70 bosons on Haldane's sphere at 2l = 12 with Coulomb repulsion

N = 70 bosons share the 13 orbitals of one Landau level on a sphere, a finite shell with l = 6. That is the value 2l = (1/5) N − 2 of the Read–Rezayi ν = 5 state. With n_m the number of pairs of angular momentum 2l − m (m even), and Haldane's pseudopotentials V_m as coefficients,
H = 0.9542 n₀ + 0.3729 n₂ + 0.2844 n₄ + 0.2465 n₆ + 0.2267 n₈ + 0.2163 n₁₀ + 0.2123 n₁₂.
These are the rounded values for 1/r (in units of e²/εℓ) in the n = 0 Landau level, with r the chord in magnetic lengths ℓ and radius √6. There is no neutralizing background. Bound the ground-state energy E.

Bounds are rounded outwards (lower ones down, upper ones up), and the certificate's constant down. Gaps come from the printed numbers, and the shares of the excess are rounded to sum to 100%.

The 7 numbers n_m ≥ 0 sum to 2415. Spread evenly over the pair states they give 1142.73, the mean energy of all 8.3×10¹³ states. The occupations 0 20 0 0 0 0 30 0 0 0 0 20 0 of the L_z orbitals give E ≤ 993.92. An unrestricted condensate (40 ms) gives E ≤ 998.54. Gaps to the best upper bound are given as shares of the 148.81 gained below that mean.

Minimizing ⟨H⟩ over mean n_m, under conditions that every state obeys, bounds E from below. The rank-k density multipole has the square G_k = 70 + 2 Σ R_k(m) n_m ≥ 0, where the 6j symbol in R_k(m) = 13(−1)^m{6 6 12−m; 6 6 k} makes it a polynomial in x = (12 − m)(13 − m)/84 − 1: R₁ = x, R₂ = (84 x² + x − 28)/55.
With G₁ alone, the minimum 747.47 has n₂ ≈ 685.26 and n₄ ≈ 1729.74, where R₁ ≈ 0.310, −0.143 and G₁ = 0. Dually, with rounded multipliers, every V_m ≥ 0.3123 + 0.1956 R₁, and Σ R_k n_m ≥ −35, so E ≥ 2415·0.3123 − 35·0.1956 ≥ 747.35.
With G₁ and G₂ alone, the minimum 810.06 has n₀ = 245/23, n₂ ≈ 1802.35 and n₁₂ = 602, where R₂ ≈ 0.629, −0.357, 1.000 and G₁ = G₂ = 0. Dually, again with rounded multipliers, every V_m ≥ 0.3469 + 0.4657 R₁ + 0.3310 R₂, so E ≥ 2415·0.3469 − 35·0.7967 ≥ 809.87.
With G₁, …, G₃ alone, the minimum 961.62 has n₀ ≈ 347.84, n₂ ≈ 1030.75, n₆ ≈ 524.78 and n₈ ≈ 511.62, where R₃ ≈ 0.393, −0.429, 0.455, 0.062 and G₁ = G₂ = G₃ = 0.
With G₁, …, G₄ alone, the minimum 970.49 has n₀ ≈ 370.10, n₂ ≈ 950.80, n₆ ≈ 870.45, n₈ = 882/17 and n₁₂ ≈ 171.77, where R₄ ≈ 0.208, −0.034, −0.267, −0.367, 1.000 and G₁ = G₂ = G₃ = G₄ = 0.
Each row gives the bound, and the multipole that its minimum violates most, both from unrounded n_m.
conditions | E ≥ | gap | worst multipole | time
G_k, k ≤ 1 | 747.47 | 166% | G₂ = −2082 | <1 ms
G_k, k ≤ 2 | 810.06 | 124% | G₃ = −2671 | <1 ms
G_k, k ≤ 3 | 961.62 | 22% | G₄ = −511 | <1 ms
G_k, k ≤ 4 | 970.49 | 16% | all ≥ 0 | <1 ms
Onsager's choice, subtracting the potential's own multipole expansion, gives 954.06 (gap 27%).

A rounded certificate for the full linear program subtracts
0.183 G₁ + 0.1326 G₂ + 0.0676 G₃ + 0.0174 G₄
from H, leaving the constant −28.042000 and pair energies ≥ 0.413436. So E ≥ 2415·0.413436 − 28.042000 ≥ 970.40. The best trial state's excess of 23.52 over that sits, by unrounded values, in G₁ (36%), G₂ (32%), G₃ (20%), n₄ (7%) and G₄ (4%), with the other 1% in smaller terms. The unrounded certificate, which isn't printed, proves the stronger 970.49.

In all, 970.49 ≤ E ≤ 993.92, with the lower bound from the unrounded certificate.

The mean n_m at each optimum, and the structure factor from all the unrounded n_m (uncertified):
m | x | spread evenly | linear program | best trial
0 | 0.86 | 663.46 | 370.10 | 412.53
2 | 0.31 | 557.31 | 950.80 | 870.50
4 | −0.14 | 451.15 | 0 | 119.66
6 | −0.50 | 345.00 | 870.45 | 730.09
8 | −0.76 | 238.85 | 51.88 | 96.29
10 | −0.93 | 132.69 | 0 | 90.94
12 | −1.00 | 26.54 | 171.77 | 95.00
G_k/70 for k = 1, …, 12, linear program: 0, 0, 0, 0, 2.51, 26.14, 1.70, 1.59, 0.76, 16.22, 1.92, 7.06.
Best trial: 0.66, 0.81, 1.00, 0.89, 4.41, 19.75, 4.66, 0.93, 4.09, 11.83, 4.00, 6.64.

Adding ⟨H⟩ ≤ 993.92 and extremizing each quantity proves that every ground state has 370.09 ≤ ⟨n₀⟩ ≤ 433.61, 585.03 ≤ ⟨n₂⟩ ≤ 973.15, ⟨G₆⟩ ≤ 1923.16 and G₁ ≤ 128.1. As L(L + 1) = 42 G₁, its angular momentum is L ≤ 72, out of a possible 420.